Hydrogen in a spherical cavity: local-energy bounds

In atomic units, H = −½∇² − 1/r acts in the 3D continuum region r < 4, with ψ = 0 at r = 4. Bound E, the lowest level with ℓ = 2, from both sides. Levels are counted within that sector.

Bounds, including intermediate ones, are rounded outwards (lower ones down, upper ones up). Gaps and shortfalls come from the printed numbers.

Removing the wall at r = 4 lowers every level, to the Coulomb level n = 2 + 1 = 3, so E ≥ −1²/(2·3²) ≥ −0.05556. A share 0.23 of the kinetic energy holds −1/r above its level n = 3, −(1/18)/0.23. The other 0.77 sees the empty cavity, whose lowest level exceeds 1.038, so E ≥ 0.77·1.038 − (1/18)/0.23 ≥ 0.5577. The tangent 1/r ≤ (9/8)/r² + 2/9 turns the empty cavity's Bessel order 5/2 into 2. That function's first positive zero exceeds 5.135, so E ≥ 5.135²/32 − 2/9 ≥ 0.6017.

Put r = 4x and write the radial function as r² f(x). On 0 < x < 1,
  Hf = [−x f″ − 6f′ − 8f]/(32x).
The boundary condition is f(1) = 0. If f > 0 inside, E lies between the extremes of the local energy e = Hf/f (Barta). For e to stay finite, f needs f′(0) = −(4/3)f(0) (the cusp) and f″(1) = −6f′(1).

Degree 3 allows:
  f = (1 − x)(3 − x − x²) = 3 − 4x + x³,
  f′ = −4 + 3x²,
  f″ = 6x,
  32x·Hf = 32x − 24x² − 8x³,
  e = (4 + x)/(12 − 4x − 4x²).
Expand both polynomials in x^j(1 − x)^(2 − j):
j | numerator | denominator | ratio
0 | 4 | 12 | 0.333
1 | 9 | 20 | 0.450
2 | 5 | 4 | 1.250
The denominators are positive, so f has no other zero and e is a weighted mean of the ratios. Rows 0 and 2 prove 0.333 ≤ E ≤ 1.250.

Degree 8 does better:
  f = (1 − x)(294 − 98x − 292x² + 98x³ + 123x⁴ − 53x⁵ − 15x⁶ + 8x⁷) = 294 − 392x − 194x² + 390x³ + 25x⁴ − 176x⁵ + 38x⁶ + 23x⁷ − 8x⁸,
  f′ = −392 − 388x + 1170x² + 100x³ − 880x⁴ + 228x⁵ + 161x⁶ − 64x⁷,
  f″ = −388 + 2340x + 300x² − 3520x³ + 1140x⁴ + 966x⁵ − 448x⁶,
  32x·Hf = 5852x − 7808x² − 4020x³ + 8600x⁴ − 1100x⁵ − 2236x⁶ + 648x⁷ + 64x⁸,
  e = (1463 − 489x − 1494x² + 656x³ + 381x⁴ − 178x⁵ − 16x⁶)/(2352 − 784x − 2336x² + 784x³ + 984x⁴ − 424x⁵ − 120x⁶ + 64x⁷).
Expand both polynomials in x^j(1 − x)^(7 − j):
j | numerator | denominator | ratio
0 | 1463 | 2352 | 0.62202
1 | 9752 | 15680 | 0.62194
2 | 26295 | 42352 | 0.62087
3 | 37056 | 59664 | 0.62108
4 | 29490 | 47400 | 0.62215
5 | 13349 | 21504 | 0.62077
6 | 3232 | 5200 | 0.62154
7 | 323 | 520 | 0.62115
Rows 5 and 4, rounded outwards, prove 0.62076 ≤ E ≤ 0.62216. Subdivision sharpens that to 0.62115 ≤ E ≤ 0.62203, with e least at x = 1.

The next level in the sector is Δ ≈ 1.45 higher. Polynomials fitted to flatten e about a numerical solution's energy, checked exactly, give:
degree | lower | upper | gap/Δ | seconds
5 | 0.603 | 0.640 | 0.026 | 0.008
7 | 0.62099 | 0.62171 | 5.0e-4 | 0.01
9 | 0.6213520 | 0.6213596 | 5.2e-6 | 0.02
11 | 0.621355749 | 0.621355803 | 3.7e-8 | 0.02

At E ≈ 0.6214 the eigenfunction's series begins 1 − 1.33x − 0.658x² + 1.32x³ + 0.0694x⁴ − 0.538x⁵, and f/294 begins 1 − 1.33x − 0.660x² + 1.33x³ + 0.0850x⁴ − 0.599x⁵. The printed f of degree 8 has ⟨r⟩ ≈ 2.506, against 2.506 for the eigenfunction (both uncertified). Its bounds are 6.1e-4 Δ apart, while its mean energy agrees with E to 1e-8 Δ. The comparison bounds fall short of the best upper bound by 0.47 Δ (free atom), 0.044 Δ (shared kinetic energy) and 0.014 Δ (inverse-square tangent).

Local-energy bounds on the lowest level at four values of ℓ:
ℓ | lower | upper
0 | −0.4833 | −0.4832
1 | 0.1435 | 0.1436
2 | 0.6213 | 0.6214
3 | 1.1430 | 1.1431
So E lies above the lowest levels of ℓ = 0 and 1, and below every level of ℓ = 3.